A lower bound from overlapping impurity models for a C₁₅H₉ anion with two pentagons, one hexagon and one heptagon in the Hubbard model

The neutral parent is C₁₅H₉, with the SMILES [CH]1C2=CC=CC=C3C=C4C=CC=C1C4=C32. Its 15 carbons, numbered in that order, have one π orbital each, and the 18 bonds are 1–2–…–15, 1–13, 2–15, 7–15 and 9–14. The Hamiltonian is H = −t Σ hᵢⱼ + U Σ nᵢ↑nᵢ↓, where hᵢⱼ = Σσ (c†ᵢσ cⱼσ + h.c.) hops along a bond. Here t = 1 and U = 4, so energies are in units of t.

We bound E₀, the lowest energy of this finite lattice model with 16 π electrons, by writing H as small impurity models plus free electrons.

Bounds are rounded outwards (lower ones down, upper ones up). Gaps and their percentages come from the printed numbers.

The Hückel levels are −2.578, −1.903, −1.771, −1.457, −1.136, −0.842, −0.468, −0.241, 0.585, 0.709, 1.237, 1.497, 1.942, 2.160 and 2.267, so 16 free electrons close a shell below a gap of 0.826. The best determinant found, which breaks spin symmetry with |n↑ − n↓| up to 0.76, gives −5.057 and a matrix-product state of bond dimension 320 gives E₀ ≤ −7.360. The difference, 2.303, serves as the correlation energy.

Let P be the spin-summed density matrix of free electrons at a temperature τ. For τ = 1, the best of seven tried for single atoms, the chemical potential is 0.20 and the occupations, each rounded from its full value, are 1.88, 1.78, 1.76, 1.68, 1.58, 1.48, 1.32, 1.22, 0.81, 0.75, 0.52, 0.43, 0.30, 0.25 and 0.23. In P, atom i is tied to just one other orbital, its bath fᵢ ∝ Σ Pᵢⱼcⱼ over j ≠ i. Since 4n↑n↓ = 2(n − 1)² + 2(n − 1), we take from H, for each atom, the two-orbital piece 2(nᵢ − 1)² − vΣσ(c†ᵢσfᵢσ + h.c.) + a(nᵢ − 1) + b(Σσ f†ᵢσfᵢσ − 1), with fᵢ normalized. What remains has no interaction, and the lowest energies of all the parts add up to a lower bound, although the fᵢ overlap. A piece's lowest energy is taken over all electron numbers. Below, fᵢ is row i of 100P, rounded and without its smallest entries, for the first of the equivalent atoms; v, a and b are tuned; and the slack is the piece's mean in the symmetry-averaged trial state less its bound.

atoms | fᵢ ∝ | v | a | b | energy ≥ | slack
1, 8 | 39c₂ + 38c₁₃ − 3c₄ − 3c₁₄ − 3c₁₅ − 2c₇ − 2c₉ − 2c₁₁ | 0.58 | −0.69 | −0.2 | −0.5484 | 0.142
2, 7 | 39c₁ + 38c₃ + 36c₁₅ − 3c₁₃ − 3c₁₄ − 2c₅ − 2c₆ − 2c₈ − 2c₉ − 2c₁₂ | 0.72 | −0.64 | −0.22 | −0.7671 | 0.174
3, 6 | 41c₄ + 38c₂ − 3c₆ − 2c₇ − 2c₁₃ − 2c₁₄ | 0.54 | −0.69 | −0.25 | −0.4847 | 0.133
4, 5 | 41c₃ + 40c₅ − 3c₁ − 2c₇ − 2c₁₅ | 0.59 | −0.67 | −0.21 | −0.5617 | 0.125
9, 13 | 38c₈ + 38c₁₀ + 36c₁₄ − 5c₁₂ − 3c₇ − 3c₁₅ − 2c₁ − 2c₂ − 2c₆ | 0.77 | −0.59 | −0.14 | −0.8526 | 0.162
10, 12 | 41c₁₁ + 38c₉ − 5c₁₃ − 2c₇ − 2c₁₅ | 0.55 | −0.69 | −0.23 | −0.5008 | 0.124
11 | 41c₁₀ + 41c₁₂ − 5c₁₄ − 2c₁ − 2c₈ | 0.64 | −0.64 | −0.21 | −0.6381 | 0.103
14 | 37c₁₅ + 36c₉ + 36c₁₃ − 5c₁₁ − 3c₁ − 3c₂ − 3c₇ − 3c₈ − 2c₃ − 2c₆ | 0.7 | −0.54 | −0.08 | −0.7370 | 0.166
15 | 37c₁₄ + 36c₂ + 36c₇ − 3c₁ − 3c₈ − 3c₉ − 3c₁₃ − 2c₄ − 2c₅ − 2c₁₀ − 2c₁₂ | 0.73 | −0.63 | −0.22 | −0.7830 | 0.177

The 15 pieces add up to at least −9.5887. H's one-body matrix less theirs has eigenvalues e = 0.182, 0.638, 0.684, 0.717 (twice), 0.732, 0.739, 0.743, 0.744, 0.745, 0.839, 0.999, 1.393, 1.431 and 1.458, and the remainder is Σ e(n − 1) over those orbitals, plus (U/2)(16 − 15) = 2. With 16 electrons Σ e(n − 1) is at least −2.457, so E₀ ≥ 2 − 2.457 − 9.5887 = −10.0457. The 15 pieces' slacks add up to 2.166, which is 81% of the 2.6857 between this and the upper bound. The pieces take so much hopping that the gap at the Fermi level shrinks from 0.826 to almost nothing in the remainder.

With P unrounded, τ sets how far the baths reach. A piece can also be a bond with its baths (orthogonalized to it and each other), any one-body terms and tuned shares of U. Each bound is found and verified in about 0.5 s for atoms and 2.9 s for bonds, and gaps are shares of the correlation energy.

τ | neighbours' share of Σ Pᵢⱼ², i ≠ j | E₀ ≥ from 15 atoms | gap | E₀ ≥ from 18 bonds | gap
0.1 | 83% | −11.610 | 185% | −9.928 | 112%
0.2 | 87% | −11.268 | 170% | −9.700 | 102%
0.3 | 90% | −10.865 | 152% | −9.381 | 88%
0.5 | 95% | −10.335 | 129% | −8.901 | 67%
0.7 | 97% | −10.098 | 119% | −8.644 | 56%
1 | 99% | −10.042 | 116% | −8.487 | 49%
2 | 99.8% | −10.167 | 122% | −8.676 | 57%

Without baths, the bounds and gaps are −16.790 (409%) for atoms, −13.959 (287%) for bonds, −10.945 (156%) for triples and −9.388 (88%) for connected sets of four. At best, −8.487 ≤ E₀ ≤ −7.360. At other U, the best of those temperatures give:

U | best determinant | E₀ ≤ | τ | E₀ ≥ from atoms | gap | τ | E₀ ≥ from bonds | gap
0.5 | −18.650 | −18.705 | 0.1 | −18.831 | 229% | 0.1 | −18.754 | 89%
1 | −16.507 | −16.735 | 0.2 | −17.196 | 202% | 0.1 | −16.924 | 83%
2 | −12.225 | −13.150 | 0.5 | −14.500 | 146% | 0.5 | −13.746 | 64%
8 | 2.596 | 0.385 | 2 | −3.292 | 166% | 2 | −1.416 | 81%